Bounds on BHe₂⁷⁺ (line, R = 0.5 bohr) carried over from other molecules

Two electrons move in the continuum around fixed nuclei: He(1), B and He(2) lie on a line in that order, with spacing R, where R = 0.5. In atomic units Ĥ = h₁ + h₂ + 1/r₁₂, with h = −∇²/2 − 2/r_He(1) − 5/r_B − 2/r_He(2). Energies omit the nuclear repulsion, 2·10/0.5 + 4/1 = 44. The point group is D∞h, of whose rotations about the z axis only multiples of 45° are used to sort the states. How well do certified results for other charges and sizes bound the energy E of its lowest singlet and triplet, with no new integral?

Bounds are rounded outwards (lower ones down, upper ones up), with L/κ and its weighted sum rounded down and the cost of missing charge up. Percentages come from the printed numbers.

Let another molecule have the certified lower bound L, and fit on some of these centres when enlarged κ times. Scaling gives κT − ΣZ/r + 1/r₁₂ ≥ L/κ with its charges Z, where T is the kinetic energy. Averaging over equivalent placings shares those charges out. From a library of solved molecules of comparable charge and size, a linear program picks some, with weights w that use no more repulsion than Ĥ has (Σw ≤ 1), and leave a share t = 1 − Σwκ ≥ 0 of T. If charges totalling z are missing once w is rounded down, they and tT are bounded like a hydrogenic atom, which costs z²/t for singlets and 5z²/(8t) for triplets. Then E is at least Σ wL/κ less that cost. Each row names a molecule, its charges and the centres that it is put on, and κ is the first two centres' distance here over that in the molecule (rounded up if irrational).

singlets of diatomics | L | κ | Z at He(1) | Z at B | L/κ | w
LiHe³⁺ (3, 2) on B, He(1) | −11.675 | 0.5/1 = 0.5 | 1 | 3 | −23.350 | 0.533
BBe⁷⁺ (5, 4) on B, He(1) | −37.206 | 0.5/0.6 = 5/6 | 2 | 5 | −44.648 | 0.04
N₂¹²⁺ (7, 7) on He(1), He(2) | −65.942 | 1/0.8 = 1.25 | 7 | 0 | −52.754 | 0.026
OC¹²⁺ (8, 6) on B, He(1) | −103.824 | 0.5/0.3 = 5/3 | 3 | 8 | −62.295 | 0.4
weighted sum |  | 0.999 | 1.995 | 4.999 | −40.5211 | 0.999

With z = 2·0.005 + 0.001 and t = 0.001, E ≥ −40.5211 − 0.1210 = −40.6421.

singlets of up to three centres | L | κ | Z at He(1) | Z at B | L/κ | w
LiHe₂⁵⁺ (2, 3, 2) on He(1), B, He(2) | −15.426 | 0.5/1 = 0.5 | 2 | 3 | −30.852 | 0.173
BeHe₂⁶⁺ (2, 4, 2) on He(1), B, He(2) | −26.871 | 0.5/0.6 = 5/6 | 2 | 4 | −32.246 | 0.826
weighted sum |  | 4649/6000 | 1.998 | 3.823 | −31.9726 | 0.999

With z = 2·0.002 + 1.177 and t = 1351/6000, E ≥ −31.9726 − 6.1944 = −38.1670. From above, the library's best singlet trial function for this shape, that of BeHe₂⁶⁺ (2, 4, 2) on He(1), B, He(2), with κ = 5/6, has T ≤ 14.995, 1/r₁₂ ≤ 2.305 and Σ1/r ≥ 3.430 at He(1)/He(2) and 7.611 at B, so E ≤ 14.995/(5/6)² + (2.305 − 4·3.430 − 5·7.611)/(5/6) ≤ −37.771.

triplets of diatomics | L | κ | Z at He(1) | Z at B | L/κ | w
LiHe³⁺ (3, 2) on B, He(1) | −9.863 | 0.5/1 = 0.5 | 1 | 3 | −19.726 | 0.533
BBe⁷⁺ (5, 4) on B, He(1) | −32.201 | 0.5/0.6 = 5/6 | 2 | 5 | −38.642 | 0.04
N₂¹²⁺ (7, 7) on He(1), He(2) | −65.329 | 1/0.8 = 1.25 | 7 | 0 | −52.264 | 0.026
OC¹²⁺ (8, 6) on B, He(1) | −83.909 | 0.5/0.3 = 5/3 | 3 | 8 | −50.346 | 0.4
weighted sum |  | 0.999 | 1.995 | 4.999 | −33.5570 | 0.999

With z = 2·0.005 + 0.001 and t = 0.001, E ≥ −33.5570 − 0.0757 = −33.6327.

triplets of up to three centres | L | κ | Z at He(1) | Z at B | L/κ | w
BeHe₂⁶⁺ (2, 4, 2) on He(1), B, He(2) | −21.710 | 0.5/0.6 = 5/6 | 2 | 4 | −26.052 | 1
weighted sum |  | 5/6 | 2 | 4 | −26.0520 | 1

With z = 1 and t = 1/6, E ≥ −26.0520 − 3.7500 = −29.8020. From above, the library's best triplet trial function for this shape, that of BeHe₂⁶⁺ (2, 4, 2) on He(1), B, He(2), with κ = 5/6, has T ≤ 13.751, 1/r₁₂ ≤ 1.252 and Σ1/r ≥ 3.646 at He(1)/He(2) and 5.531 at B, so E ≤ 13.751/(5/6)² + (1.252 − 4·3.646 − 5·5.531)/(5/6) ≤ −29.382.

Solving this system directly shows the losses. In brackets is each bound's distance from the direct upper bound, relative to the ionization energy (the ion's ground energy, from a separate trial function, less this level's upper bound: −20.460 + 37.865 = 17.405 for ¹Σg⁺, −20.460 + 29.466 = 9.006 for ³Σu⁺):

spin | direct enclosure | direct, without electron repulsion | carried lower bounds | carried upper bound
singlet | [−37.8653172, −37.8652861] | −40.924 (18%) | −40.6421 (16%), −38.1670 (1.7%) | −37.771 (0.54%)
triplet | [−29.4668617, −29.4668262] | −31.005 (17%) | −33.6327 (46%), −29.8020 (3.7%) | −29.382 (0.94%)

The carried bounds alone put the triplet at least 7.9690 above the singlet.